Thermal magnetization of the spin-½ transverse-field Ising antiferromagnet on the NbO net at T = 5

The infinite NbO net has sites A, B and C in each cell (x,y,z). The bonds are A–B, A–B(−1,−1,0), A–C, A–C(−1,0,−1), B–C(0,1,0), B–C(0,0,−1) and their translates, where a bare letter means cell 0. Each site has Pauli matrices X, Y, Z, and H is the sum of XᵢXⱼ over bonds and −3 Zᵢ over sites. Bound ⟨Z₁⟩, where spin 1 is on A, in any equilibrium state at temperature T = 5 that has all of H's symmetries.

Bounds are rounded outwards (lower ones down, upper ones up), unless marked "about". Gaps come from the printed numbers.

In equilibrium no local operator a can lower the free energy, which gives the energy–entropy balance ⟨a†[H,a]⟩/T ≥ ⟨a†a⟩ ln(⟨a†a⟩/⟨aa†⟩). The right side is convex, and so at least its tangent (1 + t)⟨a†a⟩ − c⟨aa†⟩ whenever c ≥ eᵗ.

Number the nearby sites 2 = B, 3 = B(−1,−1,0), 4 = C, 5 = C(−1,0,−1), 6 = A(1,1,0), 7 = C(0,1,0), 8 = C(0,0,−1). Then [H, X₁] = −6iY₁ and [H, Z₁] = −2iY₁X₂ − 2iY₁X₃ − 2iY₁X₄ − 2iY₁X₅, and so on. Symmetry, with complex conjugation, reduces the averages needed below to m₁ = ⟨Z₁⟩, m₂ = ⟨X₁X₂⟩, m₃ = ⟨Y₁Y₂⟩, m₄ = ⟨Z₁Z₂⟩, m₅ = ⟨X₂X₃⟩, m₆ = ⟨X₂X₄⟩, m₇ = ⟨Z₁X₂X₃⟩ and m₈ = ⟨Z₁X₂X₄⟩. Each inequality is scaled to whole numbers.

For a lower bound:
a = X₁X₂ + Y₁Y₂ − Z₁Z₂ has ⟨a†a⟩ = 3 + 2m₂ + 2m₃ − 2m₄, ⟨aa†⟩ = 3 + 2m₂ + 2m₃ − 2m₄ and ⟨a†[H,a]⟩ = −24m₂ − 8m₅ − 16m₆, and with t = 0, c = 1 gives −3m₂ − m₅ − 2m₆ ≥ 0.
a = X₂ + iY₂ − X₁ + Z₁X₂ has ⟨a†a⟩ = 4 − 2m₂ − 2m₄, ⟨aa†⟩ = 4 + 4m₁ − 2m₂ + 2m₄ and ⟨a†[H,a]⟩ = −12 + 12m₁ − 4m₂ + 8m₃ + 12m₄, and with t = −1/8, c = 23/26 gives −614 + 1544m₁ − 213m₂ + 416m₃ + 1539m₄ ≥ 0.
a = X₂ + iY₂ + X₁ + iY₁ has ⟨a†a⟩ = 4 − 4m₁ + 2m₂ + 2m₃, ⟨aa†⟩ = 4 + 4m₁ + 2m₂ + 2m₃ and ⟨a†[H,a]⟩ = −24 + 20m₁ − 28m₂ − 12m₃ + 4m₄ − 4m₇ − 8m₈, and with t = −1, c = 3/8 gives −66 + 110m₁ − 97m₂ − 33m₃ + 16m₄ − 16m₇ − 32m₈ ≥ 0.
a = Z₂ − iX₁Y₂ + iY₁X₂ − Z₁ has ⟨a†a⟩ = 4 − 4m₂ − 4m₃ − 4m₄, ⟨aa†⟩ = 4 + 4m₂ + 4m₃ − 4m₄ and ⟨a†[H,a]⟩ = 8 − 32m₂ − 8m₃ − 8m₄ + 8m₅ + 16m₆, and with t = 3/2, c = 9/2 gives 12 + 27m₂ + 33m₃ − 12m₄ + 2m₅ + 4m₆ ≥ 0.
Stationarity, ⟨[H, X₁Y₂]⟩ = 0, gives m₁ + 3m₂ − 3m₃ + m₇ + 2m₈ = 0.
Added with weights 530, 1, 112, 265, 1815, these make −4826 + 15679m₁ − 67m₂ + 20m₃ + 151m₄ + 23m₇ + 46m₈ ≥ 0. As no m exceeds 1 in size, m₁ ≥ 4519/15679, about 0.288.

For an upper bound:
a = X₂ − iY₂ has ⟨a†a⟩ = 2 + 2m₁, ⟨aa†⟩ = 2 − 2m₁ and ⟨a†[H,a]⟩ = 12 + 12m₁ − 8m₂, and with t = 3/2, c = 9/2 gives 16 − 29m₁ − 4m₂ ≥ 0.
As no m exceeds 1 in size, m₁ ≤ 20/29, about 0.690.

Imposing this for every a on k connected sites, at 12 equally spaced t up to ±1.375, with stationarity and positive density matrices on k + 1 sites, is a semidefinite program. Gaps are relative to the last interval's midpoint, 0.498.
k | shapes of k sites | unknown averages | m₁ ≥ | m₁ ≤ | gap | time
1 | 1 | 4 | 0.263 | 0.649 | 78% | 0.06 s
2 | 1 | 20 | 0.410 | 0.563 | 31% | 0.1 s
3 | 2 | 128 | 0.440 | 0.555 | 23% | 2 s

At k = 3, the range is [−0.974, 0.974] without the balance inequalities, [0.440, 0.971] with only the negative t, [0.324, 0.555] with only the positive t, and [0.437, 0.568] with four t up to ±1.125. Leaving out stationarity gives [0.424, 0.558]. At other temperatures, with the t spaced to suit, it is [0.144, 0.153] at T = 20, [0.269, 0.302] at T = 10, [0.582, 0.834] at T = 5/2 and [0.667, 0.963] at T = 5/4.